The best order of 7 unequal ions on a ring

7 classical particles move on a circle of radius 1: 2 of kind A (charge q = 2), 1 of kind B (charge q = 3), 2 of kind C (charge q = 4), 1 of kind D (charge q = 6) and 1 of kind E (charge q = 9). A pair at chord distance r adds qq′/r. Find the order in the ground state, and enclose its energy E₀.

Bounds, including the cost of other orders, are rounded outwards (lower ones down, upper ones up), and the closest rival's energy down and its slack up. Percentages come from the printed bounds.

Clusters first. Each pair is best off diametrically opposite, which gives AA 1 × 2, AB 2 × 3, AC 4 × 4, AD 2 × 6, AE 2 × 9, BC 2 × 6, BD 1 × 9, BE 1 × 13.5, CC 1 × 8, CD 2 × 12, CE 2 × 18, DE 1 × 27. So E₀ ≥ 183.5. The sum of a triple's three such pair energies has the minimum (certified as below) AAB 9.206 (×1), AAC 11.437 (×2), AAD 15.816 (×1), AAE 22.265 (×1), ABC 14.893 (×4), ABD 20.409 (×2), ABE 28.524 (×2), ACC 18.276 (×2), ACD 24.912 (×4), ACE 34.671 (×4), ADE 46.755 (×2), BCC 23.051 (×1), BCD 30.938 (×2), BCE 42.503 (×2), BDE 56.052 (×1), CCD 36.823 (×1), CCE 50.162 (×1), CDE 65.133 (×2). Each pair lies in 5 triples, and dividing the total by 5 gives E₀ ≥ 207.84. The 35 clusters of 4, divided by 10, give 227.15. The 21 clusters of 5, divided by 10, give 243.47.

In a fixed cyclic order a pair's angle θ stays between 0 and 2π, and with r = 2 sin(θ/2) its energy has a second derivative of at least (1/8)qq′. Under shifts δ with Σqδ = 0, the pairs' Taylor terms ½ × (1/8)qq′(δ − δ′)² add up to (15/8)Σqδ², as Σq = 30. So trial angles with net torques G (per radian) bound their whole order by E ≥ E_trial − Σ (2/15)G²/q. Take ACCBDAE at 0, 41.94, 92.64, 139.05, 193.14, 243.08, 302.02 degrees. For each later particle, a row gives the distance, the pair energy and the torque on that particle, each calculated from the angles.
A₁ | 0.7158, 11.17696, 14.5813 | 1.4464, 5.53091, 2.6409 | 1.8736, 3.202306, 0.5979 | 1.9869, 6.039664, −0.3478 | 1.7046, 2.34666, −0.7201 | 0.9693, 18.569835, −16.7573
C₂ | 0.8563, 18.685186, 19.7198 | 1.4992, 8.00436, 3.534 | 1.9372, 12.38923, 1.5905 | 1.9661, 4.069045, −0.3796 | 1.5312, 23.51111, −9.8781
C₃ | 0.788, 15.227572, 17.76 | 1.5377, 15.607892, 6.4905 | 1.9338, 4.136879, 0.5457 | 1.9346, 18.608267, −2.4392
B₄ | 0.9094, 19.793699, 19.386 | 1.5763, 3.806276, 1.4861 | 1.978, 13.650467, 1.0219
D₅ | 0.8443, 14.213171, 15.261 | 1.627, 33.189636, 11.8632
A₆ | 0.9839, 18.293881, 16.1869
particle | G | slack
A₁ | 0.0051 | 1.7×10⁻⁶
C₂ | −0.0053 | 9.4×10⁻⁷
C₃ | 0.0037 | 4.6×10⁻⁷
B₄ | −0.0021 | 2.0×10⁻⁷
D₅ | −0.005 | 5.6×10⁻⁷
A₆ | 0.0062 | 2.6×10⁻⁶
E₇ | −0.0026 | 1.0×10⁻⁷
The rows' pair energies sum to 46.866335 + 66.658931 + 53.58061 + 37.250442 + 47.402807 + 18.293881. The minimum for ACCBDAE is therefore in [270.052999, 270.053006].

trial for ACCBDAE | lower | upper | gap/E₀
equal spacing | 257 | 272 | 5.6%
equilibrium rounded to 5° | 267.2 | 270.5 | 1.2%
equilibrium rounded to 1° | 270.033 | 270.056 | 0.0085%
equilibrium rounded to 0.1° | 270.05262 | 270.05305 | 0.00016%
Measured from the final upper bound, the cluster bounds leave 32%, 23%, 16% and 9.8%.

The closest rival, ACBDCAE, taken at 0, 41.87, 88.31, 142.39, 201.63, 243.96, 302.1, has the torques 0.0029, −0.0045, 0.0098, −0.0062, 0.0009, 0.0037, −0.0067, so it can't go below its energy less its slack, 270.05428 − 0.00001 = 270.05427. Certifying all 90 orders (up to rotation and reflection) at their equilibria, in interval arithmetic, took 0.2 s. The table has the lowest 14 and the highest two.
rank | order | spacings, each to the nearest degree | E, at least
1 | ACCBDAE | 42, 51, 46, 54, 50, 59, 58 | 270.053005
2 | ACBDCAE | 42, 46, 54, 59, 42, 58, 58 | 270.05428
3 | ABDCCAE | 38, 54, 59, 51, 42, 58, 58 | 270.0721
4 | ACBCDAE | 42, 46, 46, 59, 50, 59, 58 | 270.1206
5 | ACBEACD | 41, 47, 64, 58, 42, 59, 48 | 270.1351
6 | ACCBEAD | 41, 51, 47, 64, 59, 50, 48 | 270.1353
7 | ACADCBE | 42, 41, 48, 59, 48, 64, 58 | 270.1360
8 | ABCDCAE | 37, 46, 59, 59, 42, 58, 57 | 270.1386
9 | ABEACCD | 38, 64, 58, 42, 51, 59, 48 | 270.1453
10 | ABCCDAE | 37, 46, 51, 59, 50, 59, 57 | 270.1485
11 | ACCADBE | 42, 51, 41, 48, 55, 65, 58 | 270.158
12 | AADCCBE | 33, 48, 59, 51, 47, 64, 57 | 270.185
13 | ACBDACE | 42, 46, 54, 48, 42, 70, 58 | 270.202
14 | ACADBCE | 42, 41, 48, 54, 47, 70, 58 | 270.218
89 | AABCDEC | 31, 35, 45, 59, 80, 69, 40 | 271.36
90 | AABCEDC | 31, 35, 46, 70, 80, 59, 40 | 271.37
The first equilibrium's energy is at most 270.053006. So 270.053005 ≤ E₀ ≤ 270.053006, and the ground state is ACCBDAE. Any inequivalent order costs at least 0.0012 more, about 0.00044% of E₀.